A few dressed operators in place of all of T1 and T2: 8 electrons in 6 orbitals of propynal with its C3–H6 bond stretched to 1.60 Å

Propynal (C₃H₂O, SMILES C#CC=O, with its heavy atoms numbered from the left), with its C3–H6 bond stretched from 1.11 to 1.60 Å. It lies in the xy plane. Bond lengths in Å: C3–O 1.20. We keep 8 electrons in 6 delocalized RHF/6-31G orbitals, named by their main parts, and freeze the other 20. Filled in the mean field: 1 = sp(O), 2 = σ(C3–H6) + p(O), 3 = πz(C3–O), 4 = σ(C3–H6) − p(O). Empty: 5 = πz*(C3–O), 6 = σ*(C3–H6).

H = Σ h_pq E_pq + ½ Σ (pq|rs)(E_pq E_rs − δ_qr E_ps), where E_pq = a_p†a_q + b_p†b_q, and a and b annihilate up and down electrons. Our bounds are for this finite model, defined by these rounded integrals, with h_pq = h_qp, (pq|rs) = (qp|rs) = (rs|pq) and all others zero. Repulsion integrals under 10 were replaced by their mean field. All energies are in millihartree.
h11 = −4646, h22 = −3635, h33 = −3981, h44 = −3433, h55 = −3303, h66 = −2524, h12 = −50, h14 = −27, h16 = −40, h24 = 760, h26 = −80, h35 = 622, h46 = −562
(11|11) = 877, (11|22) = 463, (11|33) = 587, (11|44) = 493, (11|55) = 484, (11|66) = 288, (22|22) = 483, (22|33) = 455, (22|44) = 455, (22|55) = 458, (22|66) = 440, (33|33) = 574, (33|44) = 439, (33|55) = 521, (33|66) = 344, (44|44) = 464, (44|55) = 416, (44|66) = 414, (55|55) = 554, (55|66) = 406, (66|66) = 548
(12|12) = 46, (13|13) = 70, (14|14) = 65, (15|15) = 52, (16|16) = 13, (23|23) = 20, (24|24) = 177, (25|25) = 22, (26|26) = 95, (34|34) = 17, (35|35) = 160, (45|45) = 17, (46|46) = 106, (56|56) = 22
(11|12) = 34, (11|14) = 29, (11|16) = 28, (11|24) = −228, (11|26) = −35, (11|35) = −207, (11|46) = 128, (22|14) = −11, (22|24) = −36, (22|26) = 38, (22|35) = −21, (22|46) = 63, (33|24) = −129, (33|26) = 25, (33|35) = −98, (33|46) = 103, (44|24) = −58, (44|26) = −17, (44|35) = −62, (44|46) = 34, (55|24) = −51, (55|26) = 74, (55|46) = 98, (66|12) = −15, (66|14) = −17, (66|16) = −14, (66|24) = 101, (66|26) = 35, (66|35) = 62, (66|46) = −30
(12|14) = −48, (12|16) = −16, (12|24) = −19, (12|26) = −12, (12|35) = −19, (13|15) = −56, (14|16) = 27, (14|24) = −16, (14|35) = −13, (16|24) = −14, (16|26) = −12, (16|35) = −15, (23|45) = 17, (23|56) = 15, (24|26) = 33, (24|35) = 116, (24|46) = −78, (25|34) = 15, (25|36) = 13, (25|56) = 15, (26|35) = 66, (26|46) = 60, (35|46) = −22, (36|56) = 11, (45|56) = 15

Can we bound the energy E of the lowest singlet to within 0.2 with a few well-chosen sums of cubic operators? The variational 2-RDM (two-electron reduced density matrix) lower bound, or bootstrap, is a semidefinite program. Its unknowns are the one- and two-body moments (expectation values), and it minimizes ⟨H⟩ under conditions that the true state meets. The moments that it finds, the minimizer, need not be those of any state. They can be taken real, and averaged over spin rotations and the changes of orbitals' signs that leave H unchanged. We start with the sum rules ⟨N⟩ = 8, ⟨E_pq N⟩ = 8⟨E_pq⟩ and ⟨S²⟩ = 0, and with ⟨O†O⟩ ≥ 0 for every O that removes two electrons (the P condition), adds two (Q) or moves one (G). The three-index conditions T1 and T2 are large, so we impose them only on a few chosen operators, such as eigenvectors of their matrices at the current minimizer. Each can give a separate inequality, or a row of a small matrix, which covers their combinations too. At each step we try further conditions, shortlist them by their results, and from that list keep the cheapest that meets the target, or else the cheapest that gains at least three quarters as much as the best.

For orbital 1, say, α1 = a1†a1, β1 = b1†b1, α1′ = 1 − α1, n1 = E11, m1 = 2 − n1, S1 is its spin, and z1 projects on zero occupation. A configuration lists the number of electrons in each orbital. The upper bound comes from a trial state, here the lowest singlet eigenvector, at −18286.956. Its main configurations, with their weights rounded down, are 222200 92.4%, 220220 2.6%, 222002 1.6%, 212102 1.0%, 211211 0.81%, 202202 0.48%. Numbers are computed in floating point unless they are called proved. Proved bounds are rounded outwards. Unproved energies and gains can be off by 1 in their last digit, as we round them so that they add up. Working uses the printed numbers, an expectation value given without working uses the unrounded moments, and a 0 may be a small number rounded.

Step 1. P, Q and G give −18289.957, which leaves a gap of 3.001. We show a few of the moments, rounded, in units of 10⁻⁴. We mostly pick ones that differ a lot from the trial state's, or that a test below depends on.
moment | meaning | trial state | minimizer
m2n5 | holes in orbital 2 times electrons in πz*(C3–O) | 134 | 239
m3n5 | holes in πz(C3–O) times electrons in πz*(C3–O) | 1254 | 1375
m4n5 | holes in orbital 4 times electrons in πz*(C3–O) | 55 | 176
n5n6 | electrons in πz*(C3–O) times electrons in σ*(C3–H6) | 174 | 352
S2·S3 | spin correlation of orbital 2 and πz(C3–O) | −33 | −74
E53² | a pair from πz(C3–O) to πz*(C3–O) | −3224 | −3307
E52E63 | electrons from orbital 2 to πz*(C3–O) and from πz(C3–O) to σ*(C3–H6) | 185 | −346
Against the trial state, the minimizer changes the terms of H that move no electrons by +5.55. Among the others, it saves most on moving two electrons from orbital 2 and πz(C3–O) to πz*(C3–O) and σ*(C3–H6) (−3.03), then a pair from πz(C3–O) to πz*(C3–O) (−1.33), then an electron from orbital 2 to orbital 4 (−1.21).
With K = n5 + n6 electrons excited, ⟨K(K − 1)⟩/⟨K⟩ would be 1 for double excitations alone. It is 1.06 in the trial state and 1.30 in the minimizer, whose excitations come in larger bunches.

Erdahl's T1 condition is ⟨O†O + OO†⟩ ≥ 0 for any sum O of products of three annihilators. The three-body terms cancel. T2 is like T1, but for products of a creator followed by two annihilators.
We count one eigenvector for each spin multiplet, and mark the quartets with a star. T1's lowest eigenvalues are −62, −47, −44, −39, −34, −26, −24, −20, −16, −13, −6.3, −4.7. T2's lowest eigenvalues are −90, −85, −84, −78, −78, −73, −73, −69, −66, −61, −59, −56*. The lowest eigenvector of T2 begins 0.37 a6†a6b5 − 0.35 a6†b6a5 + 0.35 a5†b5a5 − 0.30 a5†a6b4 + 0.26 a3†b5a3. These terms carry 54% of its weight, and on their own give ⟨O†O + OO†⟩ = 699, so the small terms are what makes it negative.

To find the numbered tests, we scan thousands of simple three-index inequalities at the minimizer, and pick a few that it breaks, favouring short ones with a large estimated gain.

(1) This tests the amplitude for moving two electrons from orbital 2 and πz*(C3–O) to πz(C3–O) and σ*(C3–H6) with the T2 operators u = a6†a3a5 and v = b2†a3b3, writing (u,v) for ⟨u†v + vu†⟩.
(u,u) = ⟨α3α5α6′ + α3′α5′α6⟩ = ⟨α5 − α3′α5 + α3′α6 − α5α6⟩ = 390 − 366 + 56 − 76 = 4
(v,v) = ⟨β2′α3β3 + β2α3′β3′⟩ = ⟨β2′ − β2′α3′ − β2′β3′ + α3′β3′⟩ = 180 − 75 − 26 + 297 = 376
(u,v) = ⟨a6†b3†b2a5⟩ = −103
For O = 5u + v, (O,O) = 25(4) + 376 + 10(−103) = −554, which is impossible. The trial state gives 329. Mixing in 554/883 ≈ 63% of the trial state would repair it, so alone it can close at most that much of the gap.

T2′ extends T2 by letting each of its two squares add its own single annihilators, on any of the same orbitals, to O. Three sets in braces give the orbitals for each of O's three factors. Eigenvectors halfway to the trial state are taken at the mean of its moments and the minimizer's. Hastings's perturbative operators are [T, a_p] for empty p and [T†, a_p] for filled p, where T = ½ Σ (pi|qj) E_pi E_qj/(ε_i + ε_j − ε_p − ε_q), over filled i, j and empty p, q, has the double excitations of first-order perturbation theory, and ε is the diagonal of the Fock matrix.
A condition's cost is its number of Lagrange multipliers: one for an equation or inequality, and r(r + 1)/2 for each spin block with r rows, which makes 2034 for P, Q and G. Its gain is the rise in the bound when we add it and solve again.
To search for good orbitals for a type of condition, we estimate the gains of many choices, solve with up to three of the most promising, and list the best. Other candidates may just take the orbitals of a numbered test. In all we solve with 13 conditions, and list 12.
condition | cost | gain
lowest T1 eigenvector | 1 | 0.646
lowest T2 eigenvector | 1 | 0.647
(1) alone | 1 | 0.269
10 lowest T1 eigenvectors as separate inequalities | 10 | 0.915
10 lowest T2 eigenvectors as separate inequalities | 10 | 0.982
14 lowest T1 eigenvectors as separate inequalities | 14 | 0.915
10 lowest T2 eigenvectors halfway to the trial state as one matrix | 46 | 1.445
10 lowest T1 eigenvectors as one matrix | 55 | 1.080
10 lowest T2 eigenvectors as one matrix | 55 | 1.052
T2′ on the commutators [H, a_p] | 171 | 0.000
T2′ on the perturbative operators | 171 | 0.012
T1 on {3,5,6}{3,5,6}{2,4,5,6} | 379 | 0.751
We keep the 10 lowest T2 eigenvectors halfway to the trial state as one matrix, and the gap falls to 1.556.

Step 2. The unit is now 10⁻⁵.
moment | meaning | trial state | minimizer
m3n5 | holes in πz(C3–O) times electrons in πz*(C3–O) | 12543 | 13052
S3·S6 | spin correlation of πz(C3–O) and σ*(C3–H6) | 130 | 248
S5·S6 | spin correlation of πz*(C3–O) and σ*(C3–H6) | −279 | −384
E53² | a pair from πz(C3–O) to πz*(C3–O) | −32241 | −32959
E62² | a pair from orbital 2 to σ*(C3–H6) | −14060 | −15335

T1's lowest eigenvalues are −156, −135, −110, −107, −84, −82, −43, −22, −8.3, −0.7. T2's lowest eigenvalues are −274, −250, −233, −222, −206, −193, −182*, −171, −159, −157, −149, −143. The lowest eigenvector of T2 begins 0.44 a2†a5b3 + 0.32 b2†b5b3 − 0.30 a5†a5b2 − 0.26 a2†b2a2 + 0.24 a2†b4a4. These terms carry 51% of its weight, and on their own give ⟨O†O + OO†⟩ = 6451.

(2) This tests the amplitude for moving two electrons from orbital 4 and πz*(C3–O) to πz(C3–O) and σ*(C3–H6) with the T2 operators u = a6†a3a5, v = b6†b3a5 and w = b4†a3b3.
(u,u) = ⟨α3α5α6′ + α3′α5′α6⟩ = ⟨α5 − α3′α5 + α3′α6 − α5α6⟩ = 3699 − 3527 + 298 − 385 = 85
(v,v) = ⟨β3α5β6′ + β3′α5′β6⟩ = ⟨α5 − β3′α5 + β3′β6 − α5β6⟩ = 3699 − 2999 + 298 − 641 = 357
(w,w) = ⟨α3β3β4′ + α3′β3′β4⟩ = ⟨β4′ + α3′β3′ − α3′β4′ − β3′β4′⟩ = 2556 + 2914 − 108 − 115 = 5247
(u,v) = ⟨a3†b6†b3a6⟩ = −165
(u,w) = ⟨a6†b3†b4a5⟩ = −293
(v,w) = ⟨a3†b6†b4a5⟩ = −540
For O = 8u + 4v + w, (O,O) = 64(85) + 16(357) + 5247 + 64(−165) + 16(−293) + 8(−540) = −3169, which is impossible. The trial state gives 9550. So alone it can close at most 3169/12719 ≈ 25% of the gap.

Braces limit O to some orbitals.
We solve with 11 conditions, and list 9.
condition | cost | gain
lowest T1 eigenvector | 1 | 0.155
(2) alone | 1 | 0.014
10 lowest T1 eigenvectors as separate inequalities | 10 | 0.236
10 lowest T2 eigenvectors as separate inequalities | 10 | 0.372
10 lowest T2 eigenvectors halfway to the trial state as one matrix | 39 | 0.485
10 lowest T2 eigenvectors as one matrix | 46 | 0.402
10 lowest T1 eigenvectors as one matrix | 55 | 0.419
10 lowest T2 eigenvectors in one matrix with those kept | 174 | 0.503
T1 on {1,2,4,6} | 220 | 0.200
We keep the 10 lowest T2 eigenvectors halfway to the trial state as one matrix, and the gap falls to 1.071.

Step 3.
moment | meaning | trial state | minimizer
m4 | holes in orbital 4 | 4925 | 5124
n5 | electrons in πz*(C3–O) | 7109 | 7318
z3 | πz(C3–O) empty | 2819 | 2870
E32E65 | electrons from orbital 2 to πz(C3–O) and from πz*(C3–O) to σ*(C3–H6) | −3312 | −3510
E62E53 | electrons from orbital 2 to σ*(C3–H6) and from πz(C3–O) to πz*(C3–O) | −15902 | −16676

T1's lowest eigenvalues are −129, −76, −72, −64, −35, −21, −13. T2's lowest eigenvalues are −192, −162, −158, −129*, −124, −106, −105, −100*, −98, −86*, −83, −80. The lowest eigenvector of T2 begins 0.34 a5†a6b4 + 0.31 a6†b6a5 + 0.26 b3†b6b4 + 0.25 a6†b6a3 + 0.23 b3†b6b2. These terms carry 39% of its weight, and on their own give ⟨O†O + OO†⟩ = 292.

(3) This tests the amplitude for moving two electrons from orbital 2 and πz*(C3–O) to πz(C3–O) and σ*(C3–H6) with the T2 operators u = b3†a3a5, v = b2†a3a6 and w = b6†a3a6.
(u,u) = ⟨α3β3′α5 + α3′β3α5′⟩ = ⟨α3′ − α3′β3′ − α3′α5 + β3′α5⟩ = 3492 − 2870 − 3470 + 2929 = 81
(v,v) = ⟨β2′α3α6 + β2α3′α6′⟩ = ⟨α3′ − β2′α3′ + β2′α6 − α3′α6⟩ = 3492 − 406 + 1151 − 334 = 3903
(w,w) = ⟨α3α6β6′ + α3′α6′β6⟩ = ⟨α6 − α3′α6 + α3′β6 − α6β6⟩ = 4117 − 334 + 440 − 3465 = 758
(u,v) = ⟨−a6†b3†b2a5⟩ = 569
(u,w) = ⟨−a5†b6†b3a6⟩ = 26
(v,w) = ⟨b6†b2α3′ − b6†b2α6⟩ = −358 − 100 = −458
For O = 6u − v − w, (O,O) = 36(81) + 3903 + 758 − 12(569) − 12(26) + 2(−458) = −479, which is impossible. The trial state gives 813. So alone it can close at most 479/1292 ≈ 37% of the gap.

condition | cost | gain
lowest T1 eigenvector | 1 | 0.139
lowest T2 eigenvector | 1 | 0.079
(3) alone | 1 | 0.007
7 lowest T1 eigenvectors as separate inequalities | 7 | 0.178
10 lowest T2 eigenvectors as separate inequalities | 10 | 0.202
7 lowest T1 eigenvectors as one matrix | 28 | 0.215
10 lowest T2 eigenvectors as one matrix | 34 | 0.241
T1 on {3,5}{5,6}{3,4,5} | 101 | 0.002
T2′ on the commutators [H, a_p] | 171 | 0.000
10 lowest T2 eigenvectors in one matrix with those kept | 321 | 0.378
We keep the 10 lowest T2 eigenvectors in one matrix with those kept, and the gap falls to 0.693.

Step 4. The unit is now 10⁻⁴.
moment | meaning | trial state | minimizer
m4 | holes in orbital 4 | 493 | 504
n5n6 | electrons in πz*(C3–O) times electrons in σ*(C3–H6) | 174 | 190
S2·S6 | spin correlation of orbital 2 and σ*(C3–H6) | −54 | −59
E53² | a pair from πz(C3–O) to πz*(C3–O) | −3224 | −3247
E52E63 | electrons from orbital 2 to πz*(C3–O) and from πz(C3–O) to σ*(C3–H6) | 185 | 279
Against the trial state, the minimizer changes the terms of H that move no electrons by +1.19. Among the others, it saves most on moving two electrons from orbital 2 and πz(C3–O) to πz*(C3–O) and σ*(C3–H6) (−0.76), then a pair from πz(C3–O) to πz*(C3–O) (−0.36), then a pair from orbital 4 to σ*(C3–H6) (−0.33).

T1's lowest eigenvalues are −3.0, −2.9, −2.4, −0.8, −0.7. T2's lowest eigenvalues are −5.3, −5.0, −4.5, −3.9, −3.7, −3.3, −3.3, −3.2*, −2.9, −2.7, −2.6*, −2.5. The lowest eigenvector of T2 begins 0.51 b5†b5b3 + 0.30 a5†a5b3 − 0.27 b3†b5b3 + 0.23 a2†a6b3 + 0.22 a2†b5a2. These terms carry 52% of its weight, and on their own give ⟨O†O + OO†⟩ = 258.

condition | cost | gain
lowest T1 eigenvector | 1 | 0.024
lowest T2 eigenvector | 1 | 0.036
5 lowest T1 eigenvectors as separate inequalities | 5 | 0.060
10 lowest T2 eigenvectors as separate inequalities | 10 | 0.085
5 lowest T1 eigenvectors as one matrix | 15 | 0.072
10 lowest T2 eigenvectors as one matrix | 46 | 0.149
T1 on {2,5}{4,6}{2,3,4,5,6} | 336 | 0.001
10 lowest T2 eigenvectors in one matrix with those kept | 589 | 0.204
We keep the 10 lowest T2 eigenvectors in one matrix with those kept, and the gap falls to 0.489.

Step 5.
moment | meaning | trial state | minimizer
n5 | electrons in πz*(C3–O) | 711 | 732
S4·S5 | spin correlation of orbital 4 and πz*(C3–O) | −7 | −12
S5·S6 | spin correlation of πz*(C3–O) and σ*(C3–H6) | −28 | −34
E53² | a pair from πz(C3–O) to πz*(C3–O) | −3224 | −3272
E62² | a pair from orbital 2 to σ*(C3–H6) | −1406 | −1435

T1's lowest eigenvalues are −3.9, −2.1, −2.0, −1.5, −1.4. T2's lowest eigenvalues are −3.7, −3.6, −2.5, −2.5, −2.3, −2.1*, −2.1, −2.1, −1.9, −1.7*, −1.6*, −1.5. The lowest eigenvector of T1 begins 0.84 b6a6b2 + 0.38 b6a6b4 − 0.22 b6a4b2 + 0.19 a6b4b2 − 0.17 b5a5b2. These terms carry 96% of its weight, and on their own give ⟨O†O + OO†⟩ = 75.

We solve with 10 conditions, and list 9.
condition | cost | gain
lowest T1 eigenvector | 1 | 0.040
5 lowest T1 eigenvectors as separate inequalities | 5 | 0.041
10 lowest T2 eigenvectors as separate inequalities | 10 | 0.078
5 lowest T1 eigenvectors as one matrix | 15 | 0.070
5 lowest T1 eigenvectors halfway to the trial state as one matrix | 15 | 0.076
10 lowest T2 eigenvectors halfway to the trial state as one matrix | 34 | 0.138
10 lowest T2 eigenvectors as one matrix | 39 | 0.108
T2 on {1,4,6}†{1}{2,4,6} | 216 | 0.007
10 lowest T2 eigenvectors in one matrix with those kept | 906 | 0.187
We keep the 10 lowest T2 eigenvectors in one matrix with those kept, and the gap falls to 0.302.

Step 6. The unit is now 10⁻⁵.
moment | meaning | trial state | minimizer
m3 | holes in πz(C3–O) | 6909 | 6642
n5 | electrons in πz*(C3–O) | 7109 | 6872
z1 | sp(O) empty | 59 | 62
S1·S6 | spin correlation of sp(O) and σ*(C3–H6) | −16 | −18
E64² | a pair from orbital 4 to σ*(C3–H6) | −25372 | −25596

T1's lowest eigenvalues are −23, −16, −12, −7.0. T2's lowest eigenvalues are −26, −17, −16, −15, −12, −12, −12*, −11, −10, −10*, −8.8, −8.7*. The lowest eigenvector of T2 begins 0.27 b2†b6b4 + 0.25 b3†b5b4 + 0.23 a4†b4a1 + 0.23 a3†a5b4 + 0.23 a2†a6b4. These terms carry 29% of its weight, and on their own give ⟨O†O + OO†⟩ = 1320.

(4) This tests the amplitude for moving an electron from sp(O) to orbital 2 with the T2 operators u = b1†a1a6, v = b1†a1a2 and w = b2†a1a6.
(u,u) = ⟨α1β1′α6 + α1′β1α6′⟩ = ⟨α1′ − α1′β1′ − α1′α6 + β1′α6⟩ = 3.3
(v,v) = ⟨α1β1′α2 + α1′β1α2′⟩ = ⟨β1′ − α1′β1′ + α1′α2′ − β1′α2′⟩ = 12
(w,w) = ⟨α1β2′α6 + α1′β2α6′⟩ = ⟨α1′ − α1′β2′ − α1′α6 + β2′α6⟩ = 1188.9
(u,v) = ⟨−a6†a2α1′ + a6†a2β1′⟩ = −1.5
(u,w) = ⟨b2†b1α1′ − b2†b1α6⟩ = −72
(v,w) = ⟨−a6†b1†b2a2⟩ = −9.9
For O = 16u + 3v + w, (O,O) = 256(3.3) + 9(12) + 1188.9 + 96(−1.5) + 32(−72) + 6(−9.9) ≈ −366, which is impossible. The trial state gives 507.

condition | cost | gain
4 lowest T1 eigenvectors as separate inequalities | 4 | 0.028
3 lowest T1 eigenvectors halfway to the trial state as one matrix | 6 | 0.025
(4) with any coefficients | 6 | 0.001
4 lowest T1 eigenvectors as one matrix | 10 | 0.029
10 lowest T2 eigenvectors as separate inequalities | 10 | 0.031
10 lowest T2 eigenvectors as one matrix | 39 | 0.038
20 lowest T2 eigenvectors as one matrix | 135 | 0.064
10 lowest T2 eigenvectors in one matrix with those kept | 1291 | 0.088
We keep the 10 lowest T2 eigenvectors in one matrix with those kept, and the gap falls to 0.214.

We stop here, at our limit of six steps.

These six additions cost 3192, and fall short of the target. Leaving out each addition in turn would lose 0.000, 0.000, 0.000, 0.000, 0.000 and 0.088. For comparison, P, Q and G would leave 0.900 with all of T1 at a cost of 2695, or 0.044 with all of T2′ at a cost of 30201.

For the conditions that we kept, the Lagrange multipliers write H as a constant plus terms with nonnegative expectation values (a sum-of-squares certificate, too long to print). Rounding them and the trial state, checking in exact arithmetic and rounding the result outwards proves −18287.170 ≤ E ≤ −18286.956.
Evaluating the certificate in the trial state shows where the remaining gap is, rounded so as to add up: 0.006 in P, 0.037 in Q, 0.028 in G and 0.143 in step 6's addition. The other conditions have under 0.001 each.